Quantum bond vibrations in a C₁₆H₁₄ skeleton with one five-membered ring and one seven-membered ring

In a Su–Schrieffer–Heeger model without Coulomb terms, 16 π electrons in all, each of spin ½, move on 16 carbon atoms, bonded along 1–2–3–4–5–6–7–8–9–10–4, 3–16–15–5, 6–11–12–13–14. The one-electron matrix h has −t on each of the 17 bonds, and each t is the coordinate of its own untruncated oscillator, with the potential (t − 1)²/κ and the quantum ω. In units of an unstrained bond's hopping, κ = 0.4 and ω = 0.1. Enclose the ground energy E, counted from the free oscillators' zero-point energy.

Bounds are rounded outwards (lower ones down, upper ones up), and both terms of a bond's energy are rounded so as to lower it. The tables' gaps come from the printed numbers.

At t = 1, det(x + h) = x¹⁶ − 17x¹⁴ + 114x¹² − 2x¹¹ − 388x¹⁰ + 16x⁹ + 716x⁸ − 44x⁷ − 708x⁶ + 50x⁵ + 348x⁴ − 24x³ − 71x² + 4x + 4. The occupied Hückel levels are −2.424, −1.904, −1.640, −1.428, −1.199, −0.910, −0.551, −0.348, which before rounding give −20.810. A Lewis structure that doubles 1–2, 3–16, 4–10, 5–15, 6–7, 8–9, 11–12, 13–14, at t = 1.4, gives E ≤ −8·2.4 = −19.2.

At any geometry the electrons' energy is at least −tr|X|, with X = h − μ, and tr|X| ≤ tr(A + XA⁻¹X)/2 for every matrix A > 0. That is quadratic in the t's, so H lies above a set of softened harmonic oscillators. For μ = 0 and a diagonal A, each atom adds −A/2. A bond gains −ct², with c the mean of 1/A on its two atoms, and its ground energy is −c/(1 − κc) + (ω/2)(√(1 − κc) − 1).
A = 1.9, as in McClelland's bound, gives E ≥ −16·0.95 − 17(0.6667 + 0.0056) = −26.6291. Better, take A = 1.4 on the two atoms with one bond, 1.8 on the ten atoms with two bonds and 2.2 on the four atoms with three bonds:
two bonds of type 1–2: c = 40/63, 1 − κc = 47/63, energy −0.8511 − 0.0069
six bonds of type 2–2: c = 5/9, 1 − κc = 7/9, energy −0.7143 − 0.006
six bonds of type 2–3: c = 50/99, 1 − κc = 79/99, energy −0.633 − 0.0054
three bonds of type 3–3: c = 5/11, 1 − κc = 9/11, energy −0.5556 − 0.0048
So E ≥ −(2·1.4 + 10·1.8 + 4·2.2)/2 − 2·0.858 − 6·0.7203 − 6·0.6384 − 3·0.5604 = −26.3494.

From above, relaxing the bonds to t = 1 + κp, with p the bond order, moves the levels to −2.96, −2.36, −2.07, −1.79, −1.53, −1.15, −0.76, −0.47, at an elastic cost of 2.694. From the unrounded levels, that determinant gives E ≤ −23.488, and mixing in states with one phonon and one electron–hole pair gives E ≤ −23.525 (40 ms). The unrounded levels' HOMO–LUMO gap goes from 0.603 to 0.830. The tables give upper minus lower bound relative to the upper bound's gain over Hückel, here 2.715. The choice A = |X|, with μ at the Fermi level, makes the inequality exact at one geometry. At the relaxed one its diagonal is 1.24, 1.70, 1.86, 1.87, 1.87, 1.90, 1.58, 1.63, 1.62, 1.59, 1.60, 1.59, 1.73, 1.22, 1.59, 1.60. The first two rows are worked above, and each later bound is a separate certificate with a full matrix A.
A | E ≥ | gap
a number | −26.6291 | 114%
by number of bonds | −26.3494 | 104%
|X| with every t ≈ 1.24 | −23.744 | 8.1%
|X| at the relaxed geometry | −23.654 | 4.8%
optimized (40 ms) | −23.651 | 4.6%

At the relaxed geometry the comparison potential touches the true one and is convex, so for classical nuclei that geometry is the global minimum (to 10⁻⁶ in energy). The optimized A leaves frequencies of 0.73 to 0.90 times ω. Against the determinant it loses 0.163, 1.7% of that in the potential's minimum and 98.3% in zero-point energy, while the phonon admixture gains 0.037. Uncertified:
bonds | Hückel p | relaxed t | mean t in the lower bound
1–2 | 0.89 | 1.36 | 1.36
2–3 | 0.44 | 1.16 | 1.16
3–4 | 0.53 | 1.22 | 1.21
3–16 | 0.59 | 1.24 | 1.24
4–5 | 0.44 | 1.17 | 1.17
4–10 | 0.58 | 1.23 | 1.23
5–6 | 0.51 | 1.21 | 1.21
5–15 | 0.60 | 1.24 | 1.24
6–7 | 0.58 | 1.24 | 1.23
6–11 | 0.48 | 1.18 | 1.18
7–8, 9–10, 15–16 | 0.67 | 1.27 | 1.27
8–9 | 0.62 | 1.25 | 1.24
11–12 | 0.77 | 1.33 | 1.32
12–13 | 0.49 | 1.17 | 1.18
13–14 | 0.87 | 1.36 | 1.35

one change | range of relaxed t | E ≥, relaxed A | E ≥, optimized A | E ≤ | gap
ω = 0.03 | as above | −23.538 | −23.538 | −23.500 | 1.4%
ω = 0.3 | as above | −23.984 | −23.961 | −23.588 | 13%
ω = 0.5 | as above | −24.314 | −24.255 | −23.640 | 22%
ω = 1 | as above | −25.139 | −24.945 | −23.742 | 41%
κ = 0.1 | 1.04 to 1.09 | −21.523 | −21.522 | −21.487 | 5.2%
κ = 0.2 | 1.08 to 1.18 | −22.234 | −22.233 | −22.165 | 5.0%
κ = 0.3 | 1.12 to 1.27 | −22.944 | −22.942 | −22.845 | 4.8%
κ = 1.2 | 1.40 to 2.13 | −29.352 | −29.326 | −29.010 | 3.9%
κ = 1.5 | 1.46 to 2.42 | unstable | −31.472 | −31.087 | 3.7%